Thermal correlation of the spin-½ XXZ model on the three-leg ladder at T = 10

The infinite three-leg ladder has sites A, B and C in each cell (x). The bonds are A–A(1), A–B, B–B(1), B–C, C–C(1) and their translates, where a bare letter means cell 0. Each site has Pauli matrices X, Y, Z, and H is the sum of XᵢXⱼ + YᵢYⱼ + (1/2) ZᵢZⱼ over bonds. Bound ⟨X₁X₂⟩, where spin 1 is on A and spin 2 is on A(1), in any equilibrium state at temperature T = 10 that has all of H's symmetries.

Bounds are rounded outwards (lower ones down, upper ones up), unless marked "about". Gaps come from the printed numbers.

In equilibrium no local operator a can lower the free energy, which gives the energy–entropy balance ⟨a†[H,a]⟩/T ≥ ⟨a†a⟩ ln(⟨a†a⟩/⟨aa†⟩). The right side is convex, and so at least its tangent (1 + t)⟨a†a⟩ − c⟨aa†⟩ whenever c ≥ eᵗ.

Number the nearby sites 3 = A(−1), 4 = B, 5 = A(2), 6 = B(1). Then [H, X₁] = −2iZ₁Y₂ − 2iZ₁Y₃ + iY₁Z₂ + iY₁Z₃ − 2iZ₁Y₄ + iY₁Z₄ and [H, Z₁] = −2iY₁X₂ − 2iY₁X₃ + 2iX₁Y₂ + 2iX₁Y₃ − 2iY₁X₄ + 2iX₁Y₄, and so on. Symmetry, with complex conjugation, reduces the averages needed below to m₁ = ⟨X₁X₂⟩, m₂ = ⟨Z₁Z₂⟩, m₃ = ⟨X₁X₄⟩, m₄ = ⟨Z₁Z₄⟩, m₅ = ⟨X₂X₃⟩, m₆ = ⟨X₂X₄⟩, m₇ = ⟨Z₂Z₃⟩ and m₈ = ⟨Z₂Z₄⟩. Each inequality is scaled to whole numbers.

For a lower bound:
a = X₂ − X₁ − iY₁Z₂ + iZ₁Y₂ has ⟨a†a⟩ = 4 − 8m₁ − 4m₂, ⟨aa†⟩ = 4 + 4m₂ and ⟨a†[H,a]⟩ = 12 − 40m₁ − 16m₂ − 16m₃ − 4m₄ + 16m₅ + 16m₆ + 4m₇ + 4m₈, and with t = 1, c = 11/4 gives 21 + 60m₁ + 87m₂ − 8m₃ − 2m₄ + 8m₅ + 8m₆ + 2m₇ + 2m₈ ≥ 0.
a = Z₂ − iX₁Y₂ + iY₁X₂ − Z₁ has ⟨a†a⟩ = 4 − 8m₁ − 4m₂, ⟨aa†⟩ = 4 + 8m₁ − 4m₂ and ⟨a†[H,a]⟩ = 16 − 48m₁ − 20m₂ − 16m₃ − 4m₄ + 16m₅ + 16m₆ + 4m₇ + 4m₈, and with t = 1, c = 11/4 gives 23 + 166m₁ − 25m₂ − 8m₃ − 2m₄ + 8m₅ + 8m₆ + 2m₇ + 2m₈ ≥ 0.
The positive operator (1 − X₂X₄)(1 + X₁X₄) gives 1 − m₁ + m₃ − m₆ ≥ 0.
The positive operator (1 − X₂X₃)(1 − Y₂Y₃) gives 1 − 2m₅ − m₇ ≥ 0.
Added with weights 2, 7, 67, 17, these make 287 + 1215m₁ − m₂ − 5m₃ − 18m₄ + 38m₅ + 5m₆ + m₇ + 18m₈ ≥ 0. As no m exceeds 1 in size, m₁ ≥ −373/1215, about −0.307.

For an upper bound:
a = X₂ − X₁ + iY₁Z₂ − iZ₁Y₂ has ⟨a†a⟩ = 4 + 4m₂, ⟨aa†⟩ = 4 − 8m₁ − 4m₂ and ⟨a†[H,a]⟩ = −12 − 16m₁ − 16m₂ − 16m₃ − 4m₄ − 4m₇ − 4m₈, and with t = 1/4, c = 9/7 gives −37 − 416m₁ − 411m₂ − 56m₃ − 14m₄ − 14m₇ − 14m₈ ≥ 0.
a = Z₂ + iX₁Y₂ − iY₁X₂ − Z₁ has ⟨a†a⟩ = 4 + 8m₁ − 4m₂, ⟨aa†⟩ = 4 − 8m₁ − 4m₂ and ⟨a†[H,a]⟩ = −16 − 48m₁ + 12m₂ − 16m₃ − 4m₄ − 16m₅ − 16m₆ + 4m₇ + 4m₈, and with t = 1/4, c = 9/7 gives −51 − 878m₁ + 37m₂ − 56m₃ − 14m₄ − 56m₅ − 56m₆ + 14m₇ + 14m₈ ≥ 0.
The positive operator (1 + X₂X₄)(1 + X₁X₄) gives 1 + m₁ + m₃ + m₆ ≥ 0.
The positive operator (1 + X₂X₃)(1 + Y₂Y₃) gives 1 + 2m₅ − m₇ ≥ 0.
Added with weights 1, 9, 488, 111, these make 103 − 7830m₁ − 78m₂ − 72m₃ − 140m₄ − 282m₅ − 16m₆ + m₇ + 112m₈ ≥ 0. As no m exceeds 1 in size, m₁ ≤ 134/1305, about 0.103.

Imposing this for every a on k connected sites, at 12 equally spaced t up to ±0.6875, with stationarity and positive density matrices on k + 1 sites, is a semidefinite program. Gaps are relative to the size of a 14-site cluster's uncertified −0.10.
k | shapes of k sites | unknown averages | m₁ ≥ | m₁ ≤ | gap | time
1 | 2 | 6 | −1.000 | 0.503 | 1503% | 0.2 s
2 | 3 | 14 | −0.205 | −0.030 | 175% | 0.4 s
3 | 5 | 126 | −0.141 | −0.073 | 68% | 5 s

At k = 3, the range is [−0.701, 0.701] without the balance inequalities, [−0.342, −0.069] with only the negative t, [−0.142, −0.063] with only the positive t, and [−0.143, −0.072] with four t up to ±0.5625. Leaving out stationarity changes neither end by as much as 0.001. At other temperatures, with the t spaced to suit, it is [−0.027, −0.023] at T = 40, [−0.059, −0.044] at T = 20, [−0.353, −0.086] at T = 5 and [−0.615, −0.055] at T = 5/2.